Bound states of a waveguide link with two leads

↑ · A · B →
C D E F G ·
H I J · · ·
K L M · · ·

The lettered columns are 4, 4, 5, 3 and 5 wide, and the rows, from the top, 4, 5, 5 and 3 high. Each arrow continues its row or column to infinity. With hard walls, bound the eigenvalues λₙ of −∇² below the continuum.

Bounds are rounded outwards (lower ones down, upper ones up). Gaps and binding energies come from the printed numbers.

The leads are 4 wide, so the continuum's edge is π²/16 = 0.6168503. Cutting off the leads and separating these pieces, with Neumann conditions on all sides that aren't entirely wall, can only lower any level that lies below the edge:

piece | size | hard on | levels/π²
A | 5×4 | left, right, top | (1/5)² + (1/8)² = 89/1600; too high: (2/5)² + (1/8)² = 281/1600
B | 5×4 | left, top | (1/10)² + (1/8)² = 41/1600; too high: (3/10)² + (1/8)² = 169/1600
CDEHIJKLM | 13×13 | left, bottom | (1/26)² + (1/26)² = 1/338; (1/26)² + (3/26)² = 5/338; (3/26)² + (1/26)² = 5/338; (3/26)² + (3/26)² = 9/338; (1/26)² + (5/26)² = 1/26; (5/26)² + (1/26)² = 1/26; (3/26)² + (5/26)² = 17/338; (5/26)² + (3/26)² = 17/338; too high: (1/26)² + (7/26)² = 25/338
F | 3×5 | bottom, top | 0 + (1/5)² = 1/25; too high: (1/3)² + (1/5)² = 34/225
G | 5×5 | right, bottom | (1/10)² + (1/10)² = 1/50; too high: (1/10)² + (3/10)² = 1/10

With twelve values below 1/16, at most twelve levels lie there. Hard walls around BG (5×9, with 106/2025) and CDEHIJKLM (13×13, with 2/169, 5/169, 5/169, 8/169, 10/169 and 10/169) prove at least seven.

Cut each lead off. A hard wall at the cut raises the levels. A Robin wall with the coefficient κ = √(t − ε), where t is that lead's threshold, can only lower any level that lies below the energy ε. With ε at the edge, finite elements (Lehmann–Goerisch from below, Ritz from above) bracket the count:

lead kept, in widths | Robin levels ≥ | hard levels ≤ | count | time
0 | 0.1096, 0.2476, 0.2748, 0.3475, 0.3888, 0.4742, 0.5402, 0.5803, 0.6114, 0.6761 | 0.1116, 0.2480, 0.2910, 0.3712, 0.4168, 0.5227, 0.5610, 0.6271 | 7 to 9 | 0.5 s
1/2 | 0.1106, 0.2478, 0.2835, 0.3619, 0.4005, 0.4924, 0.5494, 0.5855, 0.6139, 0.6683 | 0.1108, 0.2479, 0.2849, 0.3645, 0.4045, 0.5035, 0.5563, 0.6066, 0.6279 | 8 to 9 | 0.6 s
3/2 | 0.1107, 0.2478, 0.2841, 0.3631, 0.4023, 0.4973, 0.5524, 0.5896, 0.6143, 0.6507 | 0.1108, 0.2479, 0.2842, 0.3633, 0.4025, 0.4981, 0.5534, 0.5946, 0.6203 | 8 to 9 | 0.6 s

Putting ε at each level gives the lower bounds below, and trial tails that decay at the rate κ give the upper ones. Binding is the edge minus the upper bound.

n | κ | lower | upper | binding/edge | gap/binding
1 | 0.7113 | 0.110733 | 0.110734 | 82.0% | 0.00020%
2 | 0.6074 | 0.247810 | 0.247815 | 59.8% | 0.0014%
3 | 0.5767 | 0.284186 | 0.284188 | 53.9% | 0.00060%
4 | 0.5035 | 0.363205 | 0.363215 | 41.1% | 0.0039%
5 | 0.4629 | 0.402438 | 0.402443 | 34.8% | 0.0023%
6 | 0.3452 | 0.497652 | 0.497659 | 19.3% | 0.0059%
7 | 0.2528 | 0.552908 | 0.552913 | 10.4% | 0.0078%
8 | 0.1585 | 0.591687 | 0.591693 | 4.08% | 0.024%
9 | 0.03708 | 0.6154702 | 0.6154731 | 0.22% | 0.21%

So exactly nine levels lie below the edge, and the hard walls miss one. The maps give the trial probabilities in percent (uncertified), with the sign of ψ, or ± where both signs matter.

n = 1, with under 1% in the leads:
 ·  · <1  · <1
 5 16 12 <1 <1
 9 33 18  ·  ·
 1  4  2  ·  ·

n = 2, with under 1% in the leads:
  ·   ·  +3   ·  <1
 −1  +5 +43  +5  +1
−13 −14  ±6   ·   ·
 −3  −5  −1   ·   ·

n = 3, with 1% in the leads:
  ·   ·  <1   ·  <1
−20 −20  ±1  <1  <1
 −8 ±12 +25   ·   ·
 <1  +5  +8   ·   ·

n = 4, with 1% in the leads:
  ·   ·  +1   · +13
 −1  −3  ±7 +15 +36
 +7  ±5  −5   ·   ·
 +3  +2  −1   ·   ·

n = 5, with 1% in the leads:
  ·   ·  −5   · +12
 +5  +4 −16  ±2 +21
−10  ±6  +8   ·   ·
 −5  −3  +2   ·   ·

n = 6, with 5% in the leads:
  ·   ·  +3   ·  −3
+26  ±8 ±11  +4  ±1
 ±1 ±12 ±12   ·   ·
 <1  +3 +11   ·   ·

n = 7, with 4% in the leads:
  ·   ·  +6   ·  +9
 ±2 +13 ±16 −10  ±3
 −9  ±5 −12   ·   ·
 +1  +8  +2   ·   ·

n = 8, with 16% in the leads:
  ·   ·  <1   · +18
 +3  −4  ±4 −10  ±9
+10  −9 +12   ·   ·
 +2  −2  ±1   ·   ·

n = 9, with 39% in the leads:
  ·   · +10   ·  +1
 ±7  ±4  ±8  <1  −1
 ±8  ±7  ±3   ·   ·
 −7  −4  +1   ·   ·